Diamagnetism and the Landau bound combined

(a) A particle in the plane has H = Π² + V, where Π = p − A and ħ = 2m = 1. The field curl A is B = 8r², and V = r⁶. Enclose its lowest energy E₀ over all angular momenta.
(b) As in (a), with V = 3r⁶.

Bounds are rounded outwards (lower ones down, upper ones up). Gaps and percentages come from the rounded numbers as printed.

(a) As [Π₁, Π₂] = iB, Π² − B is a square. By the diamagnetic inequality also Π² ≥ div W − W² for any radial field W, with div W = W′ + W/r. Mixing them in shares θ and 1 − θ gives H ≥ U = V + θB + (1 − θ)(div W − W²).

θ = 1 has U = r⁶ + 8r², and so E₀ ≥ 0.

θ = 0 with W = r³/2 + 5r/4 has
  U = r⁶ + (−r⁶/4 − 5r⁴/4 + 7r²/16 + 5/2) = 3r⁶/4 − 5r⁴/4 + 7r²/16 + 5/2
  U − 12/5 = 3r⁶/4 − 5r⁴/4 + 7r²/16 + 1/10 = (3/4)r²(r² − 1)² + (1/4)(r² − 5/8)² + 3/1280 ≥ 0
so E₀ ≥ 12/5 = 2.4.

θ = 1/3 with W = r³/2 + 9r/4 has
  U = r⁶ + (1/3)·8r² + (2/3)(−r⁶/4 − 9r⁴/4 − 49r²/16 + 9/2) = 5r⁶/6 − 3r⁴/2 + 5r²/8 + 3
  U − 139/48 = 5r⁶/6 − 3r⁴/2 + 5r²/8 + 5/48 = (r² − 1)²(5r²/6 + 5/48) + r⁴/16 ≥ 0
so E₀ ≥ 139/48 > 2.895.

Upper bound. Take A azimuthal, of size 2r³. Radial states see the potential 5r⁶. Take ψ = (1 + 2r²)φ with φ = e^(−5r²/2), so that ψ′/φ = −10r³ − r. Averaging over the normalized φ², ⟨rⁿ⁺²⟩/⟨rⁿ⟩ = (n + 2)/10, so ⟨r²⟩ = 1/5, ⟨r⁴⟩ = 2/25, ⟨r⁶⟩ = 6/125, ⟨r⁸⟩ = 24/625 and ⟨r¹⁰⟩ = 24/625. Then
  norm = ⟨4r⁴ + 4r² + 1⟩ = 8/25 + 4/5 + 1 = 53/25
  kinetic = ⟨100r⁶ + 20r⁴ + r²⟩ = 24/5 + 8/5 + 1/5 = 33/5
  potential = ⟨20r¹⁰ + 20r⁸ + 5r⁶⟩ = 96/125 + 96/125 + 6/25 = 222/125
and E₀ ≤ (33/5 + 222/125)/(53/25) = 1047/265 < 3.951.

So 2.895 ≤ E₀ ≤ 3.951, a gap of 28% of ⟨Π²⟩ (3.71). Numerically (uncertified) E₀ ≈ 3.9019. On the same scale the lower bounds 0.000, 2.400 and 2.895 miss it by 105%, 40% and 27%, and the upper by 1.3%.

(b) θ = 1 has U = 3r⁶ + 8r², and so E₀ ≥ 0.

θ = 0 with W = r³ + 5r/3 has
  U = 3r⁶ + (−r⁶ − 10r⁴/3 + 11r²/9 + 10/3) = 2r⁶ − 10r⁴/3 + 11r²/9 + 10/3
  U − 19/6 = 2r⁶ − 10r⁴/3 + 11r²/9 + 1/6 = 2r²(r² − 7/8)² + (1/6)(r² − 1)² + 7r²/288 ≥ 0
so E₀ ≥ 19/6 > 3.166.

θ = 1/4 with W = r³ + 9r/4 has
  U = 3r⁶ + (1/4)·8r² + (3/4)(−r⁶ − 9r⁴/2 − 17r²/16 + 9/2) = 9r⁶/4 − 27r⁴/8 + 77r²/64 + 27/8
  U − 13/4 = 9r⁶/4 − 27r⁴/8 + 77r²/64 + 1/8 = (r² − 4/5)²(9r²/4 + 25/128) + 19r⁴/640 + 121r²/1600 ≥ 0
so E₀ ≥ 13/4 = 3.25.

Upper bound. Take A azimuthal, of size 2r³. Radial states see the potential 7r⁶. Take ψ = (1 + 2r²)φ with φ = e^(−5r²/2), so that ψ′/φ = −10r³ − r. Averaging over the normalized φ², ⟨rⁿ⁺²⟩/⟨rⁿ⟩ = (n + 2)/10, so ⟨r²⟩ = 1/5, ⟨r⁴⟩ = 2/25, ⟨r⁶⟩ = 6/125, ⟨r⁸⟩ = 24/625 and ⟨r¹⁰⟩ = 24/625. Then
  norm = ⟨4r⁴ + 4r² + 1⟩ = 8/25 + 4/5 + 1 = 53/25
  kinetic = ⟨100r⁶ + 20r⁴ + r²⟩ = 24/5 + 8/5 + 1/5 = 33/5
  potential = ⟨28r¹⁰ + 28r⁸ + 7r⁶⟩ = 672/625 + 672/625 + 42/125 = 1554/625
and E₀ ≤ (33/5 + 1554/625)/(53/25) = 5679/1325 < 4.287.

So 3.250 ≤ E₀ ≤ 4.287, a gap of 27% of ⟨Π²⟩ (3.79). Numerically (uncertified) E₀ ≈ 4.2444. On the same scale the lower bounds 0.000, 3.166 and 3.250 miss it by 112%, 28% and 26%, and the upper by 1.1%.